Bounds on ground-state correlations in the ionic t–V model on the sawtooth chain at n = 1/2

Spinless fermions move on an infinite one-dimensional lattice with sites A and B in each cell. Each cell's bonds, with the far end's cell offset in brackets, are of two types:
  α (base): A–A(1), with t = 1
  β (teeth): A–B, B–A(1), with t = 2
Coordination numbers are 4 for A, and 2 for B.

  H = Σ_bonds [−t T_ij + V q_i q_j] + Σ_sites ε q_i,

with T_ij = c†_i c_j + h.c. and q_i = n_i − ½. Here V = 1; ε = 0.25 on A; ε = −0.25 on B. There are n = 1/2 fermions per site, or 1 per cell, and e is the ground-state energy per site. What can be proved about ⟨q(B0)⟩ and ⟨q(A0) q(B0)⟩ and about other local means, in any ground state averaged over the translations and point symmetries of H? Sites are named by position, so B1 is site B of cell 1.

Bounds and proved ranges are rounded outwards (lower ends down, upper ends up). Percentages come from the printed numbers.

The state's expectation values (moments) have the given density, and obey four more kinds of constraint. Minimizing and maximizing a mean over all symmetric moments that do so is a semidefinite program, whose dual certifies the range.

Positivity: ⟨O†O⟩ ≥ 0 for every O on one bond, and for all linear combinations of the following. Operators are taken from windows: those of radius 0 to 5, counted in bonds, around the site A0 hold 1, 5, 9, 13, 17 and 21 sites. The largest supplies c_i. That of radius 3 supplies n_i; c†_i c_j; c_i c_j; q_i c_j; q_i c_l. Here a pair i, j is a bond; l is two bonds from i. Adjoints are included. Positivity is also imposed for all O on the sites A0 B0 A1 B1 A2. These involve 747 moments and give e ≥ −1.488114.

Energy: a ground state lies below every trial state. Uncorrelated sites, filled at random so as to minimize just the on-site terms, have energy −0.25. A Hartree–Fock state with about equal densities on equivalent sites gives e ≤ −1.486858. A matrix-product state of bond dimension 16 gives e ≤ −1.488020. So the moments' energy is held below −1.488020.

Stationarity: ⟨[H, O]⟩ = 0 for every number-conserving O. A search among O of low degree gave 19 independent equations with no new moments, raising the bound to −1.488108. An example follows.
O = c†_i c_j − h.c., with i = B1, j = A1, gives after merging equivalent terms
  −4⟨q(A1)⟩ + 4⟨q(B1)⟩ + 0.5⟨T(A1,B1)⟩ − 2⟨T(A1,A2)⟩ + ⟨T(A0,B1)⟩ + 2⟨T(B0,B1)⟩ − ⟨q(A0) T(A1,B1)⟩ − ⟨q(B0) T(A1,B1)⟩ = 0.
From the best trial state's unrounded means these terms are about 0.49, 0.49, 0.30, −0.52, −0.15, −0.52, 0.06 and −0.15, which cancel to two decimals. Without stationarity, the moments found at the lowest and highest ⟨q(B0)⟩ make it −0.04 and 0.04.

Stability: the state is a ground state of H − μN for some chemical potential μ, so ⟨O†[H − μN, O]⟩ ≥ 0. This is imposed for linear combinations of one-site operators from the window of radius 3. Since μ is unknown, they have to conserve N. For Hermitian O it is the sum rule ⟨[O, [H, O]]⟩ ≥ 0:
  O = q(B0) gives 4⟨T(A0,B0)⟩ ≥ 0.

The table has the proved ranges as constraints are added, and then as some are weakened again.
constraints | ⟨q(B0)⟩ | ⟨q(A0) q(B0)⟩ | seconds
single bonds and energy | −0.3834 to 0.4128 | −0.2500 to 0.0274 | <0.1
positivity and energy | 0.1167 to 0.1269 | −0.1108 to −0.1078 | 6
+ stationarity | 0.1210 to 0.1224 | −0.1095 to −0.1090 | 6
+ stability | 0.1210 to 0.1224 | −0.1095 to −0.1090 | 6
no energy ceiling | −0.1629 to 0.1850 | −0.1683 to 0.2500 | 4
no energy ceiling and no stability | −0.1629 to 0.1906 | −0.1683 to 0.2500 | 4

With all constraints, the proved ranges are these, beside uncertified values.
mean | bonds apart | proved range | best trial state | mean field
⟨q(B0)⟩ | 0 | 0.1210 to 0.1224 | 0.1221 | 0.1230
⟨q(A0)⟩ | 0 | −0.1224 to −0.1210 | −0.1221 | −0.1230
⟨T(A0,B0)⟩ | 1 | 0.6082 to 0.6091 | 0.6085 | 0.6088
⟨T(A0,A1)⟩ | 1 | 0.2573 to 0.2600 | 0.2593 | 0.2599
⟨T(A0,A2)⟩ | 2 | −0.0762 to −0.0728 | −0.0749 | −0.0747
⟨T(B0,B1)⟩ | 2 | −0.2597 to −0.2568 | −0.2590 | −0.2599
⟨T(A0,B1)⟩ | 2 | −0.1523 to −0.1498 | −0.1507 | −0.1505
⟨T(B0,B2)⟩ | 3 | 0.0724 to 0.0763 | 0.0748 | 0.0747
⟨T(A0,A3)⟩ | 3 | 0.0234 to 0.0282 | 0.0262 | 0.0259
⟨q(A0) q(B0)⟩ | 1 | −0.1095 to −0.1090 | −0.1092 | −0.1078
⟨q(A0) q(A1)⟩ | 1 | −0.0038 to −0.0030 | −0.0033 | −0.0018
⟨q(A0) q(B1)⟩ | 2 | −0.0193 to −0.0173 | −0.0183 | −0.0208
⟨q(A0) q(A2)⟩ | 2 | 0.0128 to 0.0160 | 0.0144 | 0.0137
⟨q(B0) q(B1)⟩ | 2 | −0.0001 to 0.0008 | 0.0003 | −0.0018
⟨q(B0) q(B2)⟩ | 3 | 0.0065 to 0.0155 | 0.0114 | 0.0137
⟨q(A0) q(B2)⟩ | 3 | −0.022 to −0.010 | −0.016 | −0.016

The ranges prove, for instance, ⟨q(B0)⟩ > ⟨q(A0)⟩, ⟨T(A0,B0)⟩ > ⟨T(A0,A1)⟩, ⟨T(B0,B2)⟩ > ⟨T(A0,A3)⟩ and ⟨q(A0) q(A1)⟩ > ⟨q(A0) q(B0)⟩. They exclude the mean-field value of 7 of these means. The energy itself is known to 0.0071% of the 1.238020 gained over the uncorrelated sites: −1.488108 ≤ e ≤ −1.488020.